Frustrating spins 1 on a centred octahedron

All 7 sites have spin s = 1. H = Σ J Sᵢ·Sⱼ over 18 bonds:
J = 3 on 1–7, 2–7, 5–7
J = 2 on 1–3, 1–4, 2–3, 2–6, 4–5, 5–6
J = x on 1–2, 1–5, 2–5, 3–4, 3–6, 3–7, 4–6, 4–7, 6–7
As x rises from 0, bound the first point x* at which the ground state's total spin changes.

Bounds are rounded outwards (lower ones down, upper ones up), and the intercepts and slopes of the states' lines are rounded up. Percentages come from the printed bounds.

Write H = A + xB. For x ≤ 0, Lieb–Mattis applies to the sublattices {1,2,5} and {3,4,6,7}, of spins 3×1 = 3 and 4×1 = 4, so S = 1. Let E be the lowest energy with S = 1, and F that of the other 7 sectors. Certified diagonalization (<0.1 s) gives, at x = 0:
S | multiplets | energy ≥ | slope ⟨B⟩ ≤
0 | 36 | −23.734 | 4.447
1 | 91 | −27.282 | 8.447
2 | 105 | −23.987 | 8.399
3 | 84 | −19.036 | 8.300
4 | 49 | −12.407 | 8.102
The 3 sectors left out have energy ≥ −4.007.

Split B into solvable pieces, with S(…) summing spins:
  0.5 S(3,4,6,7)² ≥ 0
  0.5 S(1,2,5)² ≥ 0
Subtract the squares' s(s+1) terms, 3.5×2 = 7. So B ≥ −7. By Weyl, F ≥ −23.987 − 7x while E's state at x = 0 gives E ≤ −27.281 + 8.447x, so x* ≥ 3.294/15.447 ≥ 0.213.

E and F are concave, so they lie above their chords and below their states' lines ⟨A⟩ + x⟨B⟩. The spin holds while one of E's lines is under F's chords, and has changed once one of F's lines is under E's chords. A coarse scan first finds the spin changed at x = 1, so start there.
x = 1: E ≥ −19.52 with line −25.709 + 6.191x, and F ≥ −19.883 (S = 0) with line −22.453 + 2.572x.
  −25.709 + 6.191x minus F's chord is −1.722 at 0 and 0.365 at 1, so x* ≥ 1×1.722/2.087 ≥ 0.82.
  −22.453 + 2.572x minus E's chord is 4.829 at 0 and −0.361 at 1, so x* ≤ 1×4.829/5.19 ≤ 0.94.
x = 0.9: E ≥ −20.171 with line −26.287 + 6.797x, and F ≥ −20.165 (S = 0) with line −22.904 + 3.045x.
  [0, 0.9] is safe: at worst, at 0.9, −20.169 < −20.165.
  −26.287 + 6.797x minus F's chord is −0.0047 at 0.9 and 0.393 at 1, so x* ≥ 0.9 + 0.1×0.0047/0.3977 ≥ 0.9011.
  −22.904 + 3.045x minus E's chord is 0.0075 at 0.9 and −0.339 at 1, so x* ≤ 0.9 + 0.1×0.0075/0.3465 ≤ 0.9022.

So 0.9011 ≤ x* ≤ 0.9022. The width is 0.12% of the lower end, and Weyl's bound reached 24% of that end. To first order in x, S = 0 would cross at (−23.734 + 27.282)/(8.447 − 4.447) ≈ 0.887. Classical spins start to cant near 0.785. Further diagonalization finds a ground state with S = 0 at x = 0.904, 1, 2, 3, 4, 6, 10 and 20.